The lowest G° level of three bosons on a centre of charge 4, by projecting the repulsion

Three identical spinless bosons of unit mass and charge −1 move around a fixed charge Z = 4. In the continuum and in atomic units, H = Σᵢ(pᵢ²/2 − 4/rᵢ) + Σᵢ<ⱼ 1/rᵢⱼ. The sector G° has L = 4 and odd parity, with multiplets at E₁ ≤ E₂ ≤ …. Enclose E₁.

Bounds and ranges are rounded outwards (lower ends down, upper ends up), with levels without repulsion and the blocks' levels rounded down. The shares kept and each step's gap come from the printed numbers.

Without repulsion the orbitals lie at −8/n², and G° begins with 1s2p5g at −10.32; 1s2p6g at −10.2223. So E₁ ≥ −10.32. As Z → ∞ the lowest level becomes 1s2p5g. The hydrogenic Slater integrals of 1s2p5g, in units of Z, are F⁰ = 59/243, G¹ = 112/2187 for 1s2p; F⁰ = 0.04000, G⁴ = 325/3265173504 for 1s5g; F⁰ = 0.03999, F² = 0.002634, G³ = 1.267×10⁻⁴, G⁵ = 8.897×10⁻⁵ for 2p5g.

For a projector P on pair functions, Cauchy–Schwarz gives 1/r₁₂ ≥ P(P r₁₂ P)⁻¹P (Bazley). With a single function this replaces ⟨1/r₁₂⟩ by 1/⟨r₁₂⟩. At Z = 4 the three pairs of 1s2p5g G° are:
pair | number | ⟨1/r₁₂⟩ | ⟨r₁₂⟩ | share kept
1s2p P° | 1 | F⁰ + G¹/3 = 1.039 | 1.277 | 75%
1s5g G | 1 | F⁰ + G⁴/9 = 0.1600 | 6.885 | 91%
2p5g G° | 1 | F⁰ − F²/5 − G³/21 + G⁵/33 = 0.1578 | 6.994 | 91%
Summed over pairs, that keeps 1.07 of a repulsion of 1.36.

Let P cover all pairs from 1s, 2p, 5g, so that a boson outside this set feels no repulsion. Lower all omitted orbitals of each l to the first of them, written for instance ≥6g (Fox). This comparison Hamiltonian splits into blocks. The inner block, with all three in the set, has two states, starting at −9.2488. The others have infinitely degenerate levels. Here are the lowest few, one for each symmetry of the core, which is named by its largest component:
1s2p P° + ≥6g: −9.2170 − 8/36 ≥ −9.4393
1s + ≥3d, ≥4f: −8.0000 − 8/9 − 8/16 ≥ −9.3889
1s5g G + ≥3p: −8.1748 − 8/9 ≥ −9.0637
The first undercuts −9.2488, so E₁ ≥ −9.4393.

Next we add hydrogenic shells or compact orbitals r^(l+j) exp(−3.2r), j = 0, 1, …, whose one-boson levels are also replaced by lower bounds. Compact (1,1) means one s and one p in all. At each step E₁ lies above the lesser of the two block columns, and below full CI in the same orbitals, all verified in interval arithmetic. Gaps are relative to 1.1290, the best CI energy's rise above −10.32, and times leave out the integrals and the other moves.
step | added | states | inner block's lowest level | lowest other block | CI | gap | seconds | other moves tried, and their gaps
1 | 1s, 2p, 5g | 2 | −9.2488 | P° + ≥6g at −9.4393 | −8.9626 | 42% | 0.05 | –
2 | 3d, 6g–7g | 25 | −9.2956 | P° + ≥8g at −9.3401 | −9.0411 | 26% | 0.02 | compact (1,1): 31%
3 | compact (1,1) | 56 | −9.2566 | P° + ≥8g at −9.3008 | −9.1319 | 15% | 0.01 | 8g–9g: 23%
4 | compact (2,2,1) | 129 | −9.2099 | P° + ≥8g at −9.2540 | −9.1737 | 7.1% | 0.03 | 8g–9g: 11%
5 | 8g–9g | 252 | −9.2099 | P° + ≥10g at −9.2090 | −9.1738 | 3.2% | 0.1 | –
6 | compact (3,3,2,1) | 667 | −9.2029 | P° + ≥10g at −9.2019 | −9.1854 | 1.6% | 0.1 | 3p, 10g: 1.6%
7 | compact (5,4,3,2) | 1330 | −9.1991 | P° + ≥10g at −9.1981 | −9.1896 | 0.84% | 0.1 | 3p, 10g: 1.0%
8 | compact (7,6,5,4,3) | 5342 | −9.1963 | P° + ≥10g at −9.1953 | −9.1909 | 0.48% | 1.7 | 3p, 10g: 0.73%
9 | 3p, 10g | 6556 | −9.1963 | P° + ≥11g at −9.1815 | −9.1910 | 0.47% | 4.4 | –
Step 2 moves the limiting block's ≥6g to ≥8g, worth 8(1/36 − 1/64) = 0.0972, and the bound, now set by P° + ≥8g, gains 0.0992. Step 5 moves the limiting block's ≥8g to ≥10g, worth 8(1/64 − 1/100) = 0.0450, and the bound, now set by the inner block, gains 0.0441. Thus −9.1963 ≤ E₁ ≤ −9.1910, from step 9.

These diagnostics are uncertified, and use unrounded values. The last CI state's repulsion of 0.907 comes mainly from the pair symmetries below. The fourth column is the share that the projection misses in each step's own CI state. The last is how far the lowest inner level, whichever state that then is, falls if this symmetry's repulsion is dropped.
symmetry | pairs | repulsion | missed at steps 1–9 | fall
P° | 1.00 | 0.746 | 25%, 24%, 5.0%, 2.2%, 2.2%, 1.3%, 0.95%, 0.59%, 0.59% | 0.884
G | 1.00 | 0.0807 | 9.2%, 0.096%, 0.095%, 0.096%, 0.058%, 0.058%, 0.058%, 0.056%, 0.056% | 0.102
G° | 1.00 | 0.0802 | 9.4%, 0.37%, 0.44%, 0.51%, 0.48%, 0.53%, 0.56%, 0.57%, 0.57% | 0.0992
In all 0.0049 is missed, 90% of it in P° pairs, against a last gap of 0.0053. Traces aside, the CI state (in brackets, the inner block's) has 1.000 (1.000) s, 1.000 (1.000) p and 1.000 (1.000) g bosons, and in unscreened orbitals it includes 51% (51%) 1s2p6g, 25% (26%) 1s2p5g, 12% (12%) 1s2p7g and 5.2% (5.0%) 1s3p6g.

A core with L = 0 and even parity can't couple with a free boson to G°. The G° continuum starts at the lowest P° level of two bosons, which a separate calculation puts in [−9.1108, −9.1107]. So E₁ is bound by 0.0802 to 0.0856. With the inner block's next level in place of its lowest, the lower bound on E₂ first clears −9.1910 at step 9, with −9.1815, which proves E₂ − E₁ ≥ 0.0095.

Beyond first order, Δ = E₁ + (129/200)Z² − 0.33933Z lies in [−0.2337, −0.2283]. Projection and CI at other charges give:
Z = 6 (1s, 2p–3p, 5g–8g + 25 compact): E₁ in [−21.427, −21.414], Δ in [−0.243, −0.229]
Z = 10 (1s, 2p–4p, 5g–8g + 25 compact): E₁ in [−61.369, −61.337], Δ in [−0.263, −0.230]